A local energy with a node for a Coulomb-plus-linear potential in three dimensions

(a) A particle in three dimensions has H = −∇² + V with V = r − 10/r (ħ²/2m = 1). E₀ < E₁ < … are its levels with angular momentum ℓ = 1. Bound the excited level E₁.
(b) As in (a), with V = 2r − 10/r.
(c) As in (a), with V = 9r − 10/r.

Bounds are rounded outwards (lower ones down, upper ones up). Gaps and percentages come from the rounded numbers as printed.

(a) Writing ψ = rYf(r), with Y a spherical harmonic, makes f a radial function in 5 dimensions, with ∇²f = f″ + 4f′/r and weight r⁴.

Let ξ = P exp(−∫W dr) have one node. States that vanish at ξ's node form a subspace of codimension one, on which Barta's argument works on each side, so E₁ ≥ inf U with U = Hξ/ξ = V + div W − W² + (2WP′ − ∇²P)/P and div W = W′ + 4W/r. W is chosen to cancel the pole, and primes mean d/dr.

Take P = r − 1 and W = 2. Then
  2WP′ − ∇²P = 4 − 4/r = (4/r)(r − 1)
  V + div W − W² = r − 4 − 2/r
  U = r − 4 + 2/r
  r(U + 6/5) = r² − 14r/5 + 2 = (r − 7/5)² + 1/25 ≥ 0
so E₁ ≥ −6/5 = −1.2.

Upper bound. The eigenvalues of H on any two-dimensional subspace, its Ritz values, lie above E₀ and E₁ in turn. Take φ = r^(1/3) e^(−7r/3) and the orthogonal χ = (r − 17/14)φ. Matrix elements are taken as (g, Hh) = ∫(g′h′ + Vgh). Averaging over the normalized φ², ⟨rⁿ⁺¹⟩/⟨rⁿ⟩ = (3n + 17)/14, so ⟨1/r²⟩ = 14/11, ⟨1/r⟩ = 1, ⟨r⟩ = 17/14, ⟨r²⟩ = 85/49 and ⟨r³⟩ = 1955/686. Then
  (φ, Hφ) = ⟨r + 49/9 − 104/(9r) + 1/(9r²)⟩ = 17/14 + 49/9 − 104/9 + 14/99 = −2197/462
  (φ, Hχ) = ⟨r² + 533r/126 − 41/2 + 304/(21r) − 17/(126r²)⟩ = 85/49 + 9061/1764 − 41/2 + 304/21 − 17/99 = 1457/2156
  (χ, Hχ) = ⟨r³ + 190r²/63 − 49339r/1764 + 1219/28 − 7990/(441r) + 289/(1764r²)⟩ = 1955/686 + 16150/3087 − 838763/24696 + 1219/28 − 7990/441 + 289/1386 = −7719/30184
  ‖χ‖² = ⟨r² − 17r/7 + 289/196⟩ = 85/49 − 289/98 + 289/196 = 51/196
The Ritz values solve (E + 2197/462)(E + 2573/2618) = 2122849/1209516, so E₀ ≤ −11267/3927 − √((14815/7854)² + 2122849/1209516) < −5.174 and E₁ ≤ −11267/3927 + √((14815/7854)² + 2122849/1209516) < −0.564.

So −1.200 ≤ E₁ ≤ −0.564, a gap of 14% of the spacing E₁ − E₀ (4.69). Numerically (uncertified) E₁ ≈ −0.5975. On the same scale the lower bound misses it by 13%, and the upper by 0.71%.

(b) Take P = r − 1 and W = 2. Then
  2WP′ − ∇²P = 4 − 4/r = (4/r)(r − 1)
  V + div W − W² = 2r − 4 − 2/r
  U = 2r − 4 + 2/r
  rU = 2r² − 4r + 2 = 2(r − 1)² ≥ 0
so E₁ ≥ 0.

Upper bound. Take φ = √r·e^(−5r/2) and the orthogonal χ = (r − 6/5)φ. Averaging over the normalized φ², ⟨rⁿ⁺¹⟩/⟨rⁿ⟩ = (n + 6)/5, so ⟨1/r²⟩ = 5/4, ⟨1/r⟩ = 1, ⟨r⟩ = 6/5, ⟨r²⟩ = 42/25 and ⟨r³⟩ = 336/125. Then
  (φ, Hφ) = ⟨2r + 25/4 − 25/(2r) + 1/(4r²)⟩ = 12/5 + 25/4 − 25/2 + 5/16 = −283/80
  (φ, Hχ) = ⟨2r² + 77r/20 − 45/2 + 63/(4r) − 3/(10r²)⟩ = 84/25 + 231/50 − 45/2 + 63/4 − 3/8 = 171/200
  (χ, Hχ) = ⟨2r³ + 29r²/20 − 1481r/50 + 189/4 − 99/(5r) + 9/(25r²)⟩ = 672/125 + 609/250 − 4443/125 + 189/4 − 99/5 + 9/20 = 21/125
  ‖χ‖² = ⟨r² − 12r/5 + 36/25⟩ = 42/25 − 72/25 + 36/25 = 6/25
The Ritz values solve (E + 283/80)(E − 7/10) = 9747/3200, so E₀ ≤ −227/160 − √((339/160)² + 9747/3200) < −4.16 and E₁ ≤ −227/160 + √((339/160)² + 9747/3200) < 1.33.

So 0.00 ≤ E₁ ≤ 1.33, a gap of 24% of the spacing E₁ − E₀ (5.65). Numerically (uncertified) E₁ ≈ 1.254. On the same scale the lower bound misses it by 22%, and the upper by 1.3%.

(c) Take P = r − 2/3 and W = 3. Then
  2WP′ − ∇²P = 6 − 4/r = (6/r)(r − 2/3)
  V + div W − W² = 9r − 9 + 2/r
  U = 9r − 9 + 8/r
  r(U − 63/8) = 9r² − 135r/8 + 8 = 9(r − 15/16)² + 23/256 ≥ 0
so E₁ ≥ 63/8 > 7.87.

Upper bound. Take φ = r e^(−4r) and the orthogonal χ = (r − 7/8)φ. Averaging over the normalized φ², ⟨rⁿ⁺¹⟩/⟨rⁿ⟩ = (n + 7)/8, so ⟨1/r²⟩ = 32/15, ⟨1/r⟩ = 4/3, ⟨r⟩ = 7/8, ⟨r²⟩ = 7/8 and ⟨r³⟩ = 63/64. Then
  (φ, Hφ) = ⟨9r + 16 − 18/r + 1/r²⟩ = 63/8 + 16 − 24 + 32/15 = 241/120
  (φ, Hχ) = ⟨9r² + 65r/8 − 36 + 71/(4r) − 7/(8r²)⟩ = 63/8 + 455/64 − 36 + 71/3 − 28/15 = 251/320
  (χ, Hχ) = ⟨9r³ + r²/4 − 3015r/64 + 219/4 − 553/(32r) + 49/(64r²)⟩ = 567/64 + 7/32 − 21105/512 + 219/4 − 553/24 + 49/30 = 9209/7680
  ‖χ‖² = ⟨r² − 7r/4 + 49/64⟩ = 7/8 − 49/32 + 49/64 = 7/64
The Ritz values solve (E − 241/120)(E − 9209/840) = 63001/11200, so E₀ ≤ 227/35 − √((3761/840)² + 63001/11200) < 1.42 and E₁ ≤ 227/35 + √((3761/840)² + 63001/11200) < 11.56.

So 7.87 ≤ E₁ ≤ 11.56, a gap of 36% of the spacing E₁ − E₀ (10.3). Numerically (uncertified) E₁ ≈ 11.335. On the same scale the lower bound misses it by 34%, and the upper by 2.2%.